Young-diagram inequalities for the SU(3) chain of corner-sharing pentagons

For each n ∈ ℤ, the sites aₙ, bₙ, cₙ and dₙ have three states (colours), P swaps two sites, and

H = Σₙ [2 [P(aₙ, bₙ) + P(bₙ, dₙ) + P(dₙ, aₙ₊₁)] + P(aₙ, cₙ) + P(cₙ, aₙ₊₁)].

Bound the ground-state energy per cell, e, in exact rationals.

Bounds and percentage ranges are rounded outwards (lower ends down, upper ends up), but values after ≈ are rounded to the nearest. The gap and percentages come from the printed bounds.

Averaged over n, let x = ⟨P(aₙ, bₙ) + P(dₙ, aₙ₊₁)⟩/2, y = ⟨P(bₙ, dₙ)⟩ and z = ⟨P(aₙ, cₙ) + P(cₙ, aₙ₊₁)⟩/2, so that e = 4x + 2y + 2z. A block here is two groups of sites, with one coupling inside each and one between them. The sum P(A) of all swaps in a group equals Σ(column − row) over the boxes of its Young diagram, which has at most three rows and is written by row lengths. The swaps across are P(A; B) = P(A ∪ B) − P(A) − P(B), and α⊗β → γ gives the diagrams of A, B and A ∪ B. A block's lowest level, averaged over its images under the lattice's symmetries, is a linear inequality on the means, and a linear program combines these.

Single bonds give x ≥ −1, y ≥ −1 and z ≥ −1, so e ≥ −4 − 2 − 2 = −8. Such blocks of three gain nothing in x, y and z alone.

Blocks of four sites:
- P(c₁, d₁, b₂; a₂) is least for [21]⊗[1] → [211], at −2 − 0 = −2, so 2x + z ≥ −2 (the last optimum had −3).
Then e = 2(2x + z) + 2y ≥ −4 − 2 = −6. An optimal point is x = −2/3, y = −1, z = −2/3. Such blocks of five or six gain nothing in x, y and z alone.

Bring in the uncoupled p = ⟨P(aₙ, dₙ) + P(bₙ, aₙ₊₁)⟩/2, which must cancel in the end:
- 2P(a₁, d₁; b₁) − P(a₁, d₁) is least for [11]⊗[1] → [111], at 2(−3 + 1) − (−1) = −3, tied with [2]⊗[1] → [21], so 2x + 2y − p ≥ −3.
- P(b₁, c₁, d₁, b₂, c₂; a₂) is least for [32]⊗[1] → [321], at 0 − 2 = −2, tied with [41]⊗[1] → [411], so 2x + 2z + p ≥ −2.
Then e = (2x + 2y − p) + (2x + 2z + p) ≥ −3 − 2 = −5. An optimal point is x = −5/8, y = −1, z = −1/4, p = −1/4.

All two-group blocks of up to six among seven consecutive sites (ordered a₁, b₁, c₁, d₁, a₂, …), with 15 unknowns, stay at −5. The uncoupled p was picked with hindsight, by trying subsets of the means in this program's certificate.

From above, take products of antisymmetrized blocks. A swap is −1 inside one, and between blocks its mean is the chance of equal colours. Periods of 1, 2 and 3 cells were searched.
- Single sites, repeated every cell: give colour 1 to a₁, colour 2 to b₁, c₁ and colour 3 to d₁. Then x = 0, y = 0 and z = 0, so e ≤ 0.
- Pairs, repeated every cell: antisymmetrize a₁b₁ in colours {1, 2}; give colour 3 to c₁, d₁. Then x = (−1 + 0)/2 = −1/2, y = 0 and z = 0, so e ≤ −2.
- Up to three sites, repeated every cell: antisymmetrize d₁a₂b₂ in a singlet; give colour 1 to c₁. Then x = −1, y = 1/3 and z = 1/3, so e ≤ −8/3 ≈ −2.6667.

Numerically, weighted clusters of 9 sites certify e ≥ −4.580 (0.5 s for the best cluster tried), and a matrix-product state of bond dimension 32 certifies e ≤ −4.366 (3 s). The gap between the rational bounds −5 and −8/3 is 2.33, about 33% of the best upper bound's depth below the infinite-temperature energy of 8/3. By the numerical bounds, the rational lower bound's own error is 18 to 28% of that gap.

The matrix-product state has x = −0.514, y = −0.833, z = −0.322 and p = 0.043 (uncertified). Its excess over −5, which includes its own error, is the sum of each inequality's slack times its multiplier:

inequality | slack | multiplier | product
2x + 2y − p ≥ −3 | 0.263 | 1 | 0.263
2x + 2z + p ≥ −2 | 0.371 | 1 | 0.371

These products, from the rounded means, add up to 0.634.

With coupling J on the z bonds, e = 4x + 2y + 2Jz. Keep to coupled pairs. Other blocks then matter too:
- P(c₁, d₁, b₂, c₂; a₂) is least for [22]⊗[1] → [221], at −2 − 0 = −2, tied with [31]⊗[1] → [311], so x + z ≥ −1.

J | optimal x, y, z | e ≥
0 to 2 | −1, −1, 0 | −6
2 to 8 | 0, −1, −1 | −2 − 2J